Frustrated array of π junctions on the star lattice: moment bootstrap

On the infinite star lattice (the 3.12.12 tiling, whose triangles are joined by link bonds), each site has a phase θ and an integer charge n = −i∂/∂θ. A site has 2 triangle bonds and 1 link bond. With θ_ij = θ_i − θ_j,
H = ½ Σ n_i² + Σ_triangle cos θ_ij + ½ Σ_link cos θ_ij.
Bound the ground-state energy per site, e.

Bounds and proved ranges are rounded outwards (lower ends down, upper ends up). Gaps come from the rounded bounds.

A first lower bound is an uncertainty relation. Let C + iS = −Σ_triangle exp i(θ − θ_j) − ½ exp i(θ − θ_link) around a site, so that C² + S² ≤ 25/4. For A = n − i(0.4)S, A†A ≥ 0 reads n² ≥ 0.4C − 0.16S². A site's energy is at least ½n² − ½C ≥ 0.08C² − 0.3C − 1/2, so e ≥ −25/32.

Trial states give the upper bounds −0.207 from a mean-field product with |⟨exp iθ⟩| = 0.76; −0.244 from a product of clusters of 3 sites.

The bootstrap works with the moments of a large periodic lattice's ground state, which stays a ground state when averaged over the space group, complex conjugation, the global phase and (θ, n) → (−θ, −n). Let 1 be a neighbour of site 0 across a triangle bond and 2 be a neighbour across a link bond, with a prime for another such neighbour, and average over the choices. Products are Weyl-ordered. Then
e = ½⟨n²⟩ + ⟨cos(θ₀ − θ₁)⟩ + ¼⟨cos(θ₀ − θ₂)⟩.
Minimizing this under constraints that the ground state obeys gives a lower bound. For any operators O, the matrix ⟨O†O′⟩ is positive (positivity), and ⟨[H, O]⟩ = 0 (stationarity). As no O can lower the energy, the matrix G(O, O′) = ½⟨O†[H, O′] + O′†[H, O]⟩ is positive too (stability). For example,
⟨[H, n₀ exp i(θ₀ − θ₁)]⟩ = 1/2 + ½⟨cos(θ₁ − θ₁′)⟩ + ¼⟨cos(θ₁ − θ₂)⟩ − ⟨n₀n₁ cos(θ₀ − θ₁)⟩ + ⟨n₀² cos(θ₀ − θ₁)⟩ − ½⟨cos(2θ₀ − 2θ₁)⟩ − ½⟨cos(2θ₀ − θ₁ − θ₁′)⟩ − ¼⟨cos(2θ₀ − θ₁ − θ₂)⟩ = 0
⟨[H, n₀ exp i(θ₀ − θ₂)]⟩ = 1/4 + ⟨cos(θ₁ − θ₂)⟩ − ⟨n₀n₂ cos(θ₀ − θ₂)⟩ + ⟨n₀² cos(θ₀ − θ₂)⟩ − ¼⟨cos(2θ₀ − 2θ₂)⟩ − ⟨cos(2θ₀ − θ₁ − θ₂)⟩ = 0
G(n, n) = −⟨cos(θ₀ − θ₁)⟩ − ¼⟨cos(θ₀ − θ₂)⟩
G(exp(iθ), exp(iθ)) = 1/2
G(n exp(iθ), n exp(iθ)) = 1/8 + (3/2)⟨n²⟩ − ⟨cos(θ₀ − θ₁)⟩ − ¼⟨cos(θ₀ − θ₂)⟩
G(exp(iθ), n exp(iθ)) = 1/4 + ⟨n²⟩

The first rung is positivity for the operators 1, n₀, and n_j and exp ±iθ_0j for the 3 neighbours j of site 0. Later rungs add stationarity and stability, which grow with the moments in use, and these groups of operators (not counting any that the first rung has):
phases (22 operators): exp iθ within four steps
far (34 operators): n and exp iθ_ij on bonds with an end within two steps
two-step (14 operators): exp iθ_ik for two-step paths ijk that contain site 0
doubles (24 operators): exp 2iθ_ij on bonds at site 0, and exp ±i(θ_ji + θ_jk) for paths ijk that contain site 0
kicks (20 operators): exp iθ_i times 1, n_i, n_j or exp iθ_ij on the same bonds
currents (12 operators): n_i exp ±iθ_ij there
Each dual certificate is checked in interval arithmetic. Its residual is controlled by a priori bounds from ⟨n²⟩ ≤ 2.6, which holds because e is at most the energy of n = 0.

Each row keeps the earlier constraints. Where there was a choice, the first column shows the gap that each candidate would leave, and the best was taken. Gaps to −0.244 are relative to the best trial state's gain over the state n = 0, which is 0.244.
gap if added | added | moments | largest matrix | e ≥ | gap | seconds (other candidates excluded)
– | first rung | 11 | 11 | −0.415 | 70% | 0.01
phases 70%, far 63%, two-step 57%, doubles 43%, kicks 44%, currents 45%, stationarity 70%, stability 70% | doubles | 70 | 35 | −0.349 | 43% | 0.03
phases 43%, far 34%, two-step 35%, kicks 39%, currents 32%, stationarity 43%, stability 43% | currents | 95 | 47 | −0.323 | 32% | 0.03
phases 32%, far 28%, two-step 28%, kicks 32%, stationarity 32%, stability 32% | two-step | 149 | 61 | −0.312 | 28% | 0.04
phases 28%, far 26%, kicks 28%, stationarity 27%, stability 27% | far | 297 | 93 | −0.308 | 26% | 0.1
phases 26%, kicks 26%, stationarity 25%, stability 25% | stability | 514 | 93 | −0.306 | 25% | 0.4
phases 25%, kicks 25%, stationarity 24% | stationarity | 514 | 93 | −0.303 | 24% | 0.4
phases 24%, kicks 24% | phases | 534 | 93 | −0.303 | 24% | 0.4
– | kicks | 700 | 93 | −0.303 | 24% | 0.7
The last rung has 97 stationarity equations. Its gap is 27% without doubles, 27% without currents, 27% without far, 25% without two-step, 25% without stability, 25% without stationarity and still 24% without phases or without kicks.

Some optimal moments of the first and last rungs follow. They are uncertified, and quantities at an optimum use their unrounded values. Extremizing a moment on the last rung, with the energy held below the best trial state's, proves a range for it. A dash marks a first-rung moment that isn't in e.
moment | first rung | last rung | proved range
⟨n²⟩ | 0.25 | 0.32 | 0.18 to 0.55
⟨cos(θ₀ − θ₁)⟩ | −0.381 | −0.324 | −0.352 to −0.252
⟨cos(θ₀ − θ₂)⟩ | −0.63 | −0.56 | −0.67 to −0.19
⟨n₀n₁⟩ | – | −0.08 | −0.18 to 0.07
⟨cos(2θ₀ − 2θ₁)⟩ | – | −0.04 | −0.13 to 0.19
At the last optimum, G(exp(iθ), n exp(iθ))² ≤ G(exp(iθ), exp(iθ)) G(n exp(iθ), n exp(iθ)) reads 0.574² ≤ 0.500 × 1.08. In all, −0.303 ≤ e ≤ −0.244. Fitted to the last rung's moments, the operator A ≈ n₀ + 0.54i Σ_triangle sin θ_0j + 0.51i Σ_link sin θ_0j + 0.052i Σ_triangle sin 2θ_0j + 0.087i Σ_link sin 2θ_0j has ⟨A†A⟩ = 0.0093 before rounding, against 0.32 for its first term alone, so its square is a nearly tight constraint.

With doubles, currents, two-step, far and stability added, at other Josephson couplings:
factor | e ≥ | trial state's e | ⟨n²⟩
1/4 | −0.0297 | −0.0240 | 0.023 to 0.099
1/2 | −0.102 | −0.076 | 0.05 to 0.29
2 | −0.814 | −0.740 | 0.33 to 0.83
4 | −1.975 | −1.892 | 0.65 to 1.20